Laser alignment of S₃ at 50 GW/cm²

Treat S₃ as a rigid rotor with polarizabilities 16.4, 7.91 and 6.46 Å³ along its principal axes of inertia a, b and c (B3LYP/def2-TZVPPD), in a linearly polarized, nonresonant laser. With no angular momentum about the polarization, a state is a function of the polarization's direction n = (x, y, z) in that frame. In GHz, with L = −i n×∇ on the unit sphere, rounded rotational constants, a coupling of 0.3163 per Å³·GW/cm² and an isotropic shift dropped,

H = 24.2 L_x² + 2.9 L_y² + 2.59 L_z² − 157x² − 23y².

Ignoring nuclear spin, bound the ground level E, the distance δ to the lowest level that is odd under n → −n, and the alignment ⟨x²⟩. All claims are about this model, not about experiment.

Bounds, including derived ones, are rounded outwards (lower ones down, upper ones up). Percentages come from the printed numbers.

Write X = x², Y = y² and Z = z², so that X + Y + Z = 1. Since ‖(iL_x − w·yz)ψ‖² ≥ 0, L_x² ≥ w(Z − Y) − w²YZ for any real w, and cyclically for the other axes. The choices w = (−0.106, 6.8, −6.694) give

24.2 L_x² ≥ −2.5652(Z − Y) − 0.2719112YZ,
2.9 L_y² ≥ 19.72(X − Z) − 134.096ZX,
2.59 L_z² ≥ −17.33746(Y − X) − 116.05695724XY,

so H ≥ U ≈ −119.943X − 37.772Y − 22.285Z − 0.272YZ − 134.096ZX − 116.057XY. A quadratic on a triangle is lowest at a corner, or at a stationary point of an edge or of the inside. The corners give −119.943, −37.772 and −22.285, and the stationary points −122.418 at (0.864, 0, 0.136), −122.416 at (0.854, 0.146, 0) and −122.415 at (0.858, 0.091, 0.051). Hence E ≥ −122.42, where the potential alone gives −157.

The table shows what each square is worth, with the other w's optimized again. If the w's add to zero, U is the local energy of the exponential of a quadratic form, as in Barta's method. Slack is the distance to the best upper bound below, −119.88898449, relative to the zero-point energy 37.1.

choice | bound | slack
all three free | −122.42 | 6.8%
sum zero: (−0.106, 6.8, −6.694) | −122.42 | 6.8%
without 24.2 L_x² | −122.43 | 6.8%
without 2.9 L_y² | −134.5 | 39%
without 2.59 L_z² | −132.4 | 34%

Here the third free parameter gains almost nothing over Barta's form.

From above, |x|⁶ has ⟨x²⟩ = 13/15 and energy 5.49·36/11 − 157·13/15 − 23/15, so E ≤ −119.63, too high by 0.70% of the zero-point energy. To converge, keep the spherical harmonics of one parity up to degree J (Ritz's upper bound), and among the rest replace the potential by −157. That lowers H and leaves only degree J + 2 coupled, while higher degrees lie above 2.59(J + 4)(J + 5) − 157.

J (even, odd) | E | odd level | δ | time
0, 1 | [−160, −60] | [−150, −93] | [−90, 67] | 8 ms
2, 3 | [−137, −109] | [−125.3, −116.2] | [−17, 21] | 10 ms
4, 5 | [−121.0, −118.8] | [−120.05, −119.64] | [−1.3, 1.4] | 10 ms
6, 7 | [−119.909, −119.845] | [−119.8893, −119.8806] | [−0.045, 0.029] | 20 ms
8, 9 | [−119.88920, −119.88820] | [−119.887097, −119.886999] | [0.0011, 0.0023] | 20 ms
10, 11 | [−119.8889858, −119.8889776] | [−119.88707875, −119.88707816] | [0.0018988, 0.0019077] | 30 ms
12, 13 | [−119.88898450, −119.88898445] | [−119.88707868, −119.88707866] | [0.00190577, 0.00190584] | 60 ms
14, 15 | [−119.88898450, −119.88898449] | [−119.88707868, −119.88707866] | [0.00190581, 0.00190584] | 90 ms

This passes the three squares at J = 4. Without the laser δ would be 5.49, so it is now 0.00035 of that. E is concave in the coefficient 157 of −x², with slope −⟨x²⟩. It is at least −118.1658 at 155 and −121.6142 at 159, and at most −119.8889 midway. So (−118.1658 + 119.8889)/2 ≤ ⟨x²⟩ ≤ (−119.8889 + 121.6142)/2, and the a axis of S₃ has 0.8615 ≤ ⟨x²⟩ ≤ 0.8627. The last Ritz state has means (0.862, 0.069, 0.068) for (X, Y, Z), uncertified.

Gaps and ratios use the printed bounds unless stated. Intermediate decimals and uncertified values are each rounded from full precision.